Sharing out the kinetic energy in H₆⁵⁺ as a piece of the simple cubic lattice

Nuclei 1–6, each of charge 1, are fixed at (0,0,1), (1,0,0), (1,0,1), (1,1,0), (1,1,1) and (2,1,1), in units of 1.5. An electron in ℝ³, at distances r₁, …, r₆ from them, has H = −½Δ − 1/r₁ − … − 1/r₆ in atomic units. How well do fragments of fewer than 6 nuclei bound its ground energy E from below?

Bounds are rounded outwards (lower ones down, upper ones up). Gaps, and the percentages of them closed, come from the printed bounds.

The point group C₂ makes the sites within {1,6}, {2,4} and {3,5} equivalent. The distances are
site | to 1 | to 2 | to 3 | to 4 | to 5 | to 6
1 | 0 | 2.12 | 1.5 | 2.60 | 2.12 | 3.35
2 | 2.12 | 0 | 1.5 | 1.5 | 2.12 | 2.60
3 | 1.5 | 1.5 | 0 | 2.12 | 1.5 | 2.12

If H is an average of Hamiltonians with charges on fewer sites, E is at least the average of their ground energies, since H's ground state is a trial state for each of these fragments. If each fragment's weight is shared among its images under C₂, it's enough to match the total charges 2 on {1,6}, 2 on {2,4} and 2 on {3,5}. Single atoms do best with charge 6 each and the weights 1/3, 1/3 and 1/3, which gives E ≥ −18. For more sites, a search with linear programs picks weights, and charges in steps of 0.5. Beyond pairs it skips some sets of sites, favouring the most spread out. Pairs are certified in spheroidal coordinates, larger fragments by Birman–Schwinger.

With nearest-neighbour pairs:
−½Δ − 3/r₁ − 3/r₃ (sites 1.5 apart) ≥ −6.806, weight 2/3
−½Δ − 3/r₂ − 3/r₄ (sites 1.5 apart) ≥ −6.806, weight 1/3
The charges add up: (2/3)(3) = 2 on {1,6}; (1/3)(6) = 2 on {2,4}; (2/3)(3) = 2 on {3,5}. So E ≥ −(2/3)(6.806) − (1/3)(6.806) ≥ −6.806.

With all pairs:
−½Δ − 3/r₁ − 3/r₆ (sites 3.35 apart) ≥ −5.400, weight 1/3
−½Δ − 3/r₂ − 3/r₅ (sites 2.12 apart) ≥ −5.997, weight 2/3
The charges add up: (1/3)(6) = 2 on {1,6}; (2/3)(3) = 2 on {2,4}; (2/3)(3) = 2 on {3,5}. So E ≥ −(1/3)(5.400) − (2/3)(5.997) ≥ −5.798.

With triples:
−½Δ − 2/r₁ − 2/r₂ − 2/r₅ (sites 2.12, 2.12, 2.12 apart) ≥ −4.231, weight 1
Its images average to H, so E ≥ −4.231.

With quadruples:
−½Δ − 1.5/r₁ − 1.5/r₂ − 1/r₄ − 1.5/r₅ (sites 2.12, 2.60, 2.12, 1.5, 2.12, 1.5 apart) ≥ −3.581, weight 1/5
−½Δ − 2/r₁ − 1.5/r₂ − 1.5/r₄ − 1.5/r₅ ≥ −4.378, weight 1/5
−½Δ − 1.5/r₁ − 1.5/r₂ − 1.5/r₅ − 1.5/r₆ (sites 2.12, 2.12, 3.35, 2.12, 2.60, 1.5 apart) ≥ −3.718, weight 4/15
−½Δ − 1.5/r₁ − 1.5/r₃ − 1.5/r₄ − 1.5/r₅ (sites 1.5, 2.60, 2.12, 2.12, 1.5, 1.5 apart) ≥ −4.230, weight 1/3
The charges add up: (1/5)(1.5) + (1/5)(2) + (4/15)(3) + (1/3)(1.5) = 2 on {1,6}; (1/5)(2.5) + (1/5)(3) + (4/15)(1.5) + (1/3)(1.5) = 2 on {2,4}; (1/5)(1.5) + (1/5)(1.5) + (4/15)(1.5) + (1/3)(3) = 2 on {3,5}. So E ≥ −(1/5)(3.581) − (1/5)(4.378) − (4/15)(3.718) − (1/3)(4.230) ≥ −3.994.

All 6 nuclei together, with 10 Sturmian shells each, give −3.7163 ≤ E ≤ −3.7101 in 1.5 s. Gaps are measured from −3.7101.
fragments | site sets tried | lower | gap/(−E) | previous gap closed | added time
atoms | 3 | −18 | 385% | – | –
nearest-neighbour pairs | 4 | −6.806 | 83% | 78% | 50 ms
all pairs | 9 | −5.798 | 56% | 33% | 0.1 s
triples | 8 | −4.231 | 14% | 75% | 4.1 s
quadruples | 8 | −3.994 | 7.7% | 45% | 22 s

By weight, the chosen pairs are 2.53 apart, against 2.02 over all 15 pairs. Searching again without one pair and its equivalents takes −5.798 to −6.057 for {2,5} and −5.892 for {1,6}. The pair bound lets each fragment choose its own state, with these uncertified moments:
state | ⟨−½Δ⟩ | ⟨1/r⟩ at 1,6 | ⟨1/r⟩ at 2,4 | ⟨1/r⟩ at 3,5
{1,6}, charges 3, 3 | 4.47 | 1.64 | – | –
{2,5}, charges 3, 3 | 4.19 | – | 1.70 | 1.70
all 6 | 0.86 | 0.577 | 0.767 | 0.943
On average they pay 4.28 of kinetic energy for 10.1 of attraction, where the real state pays 0.86 for 4.6.

The nuclei repel by at least 7.896, so the −6.806 from nearest-neighbour pairs, unlike the atoms' bound, puts this geometry above −0.5, the energy of hydrogen and 5 distant bare nuclei.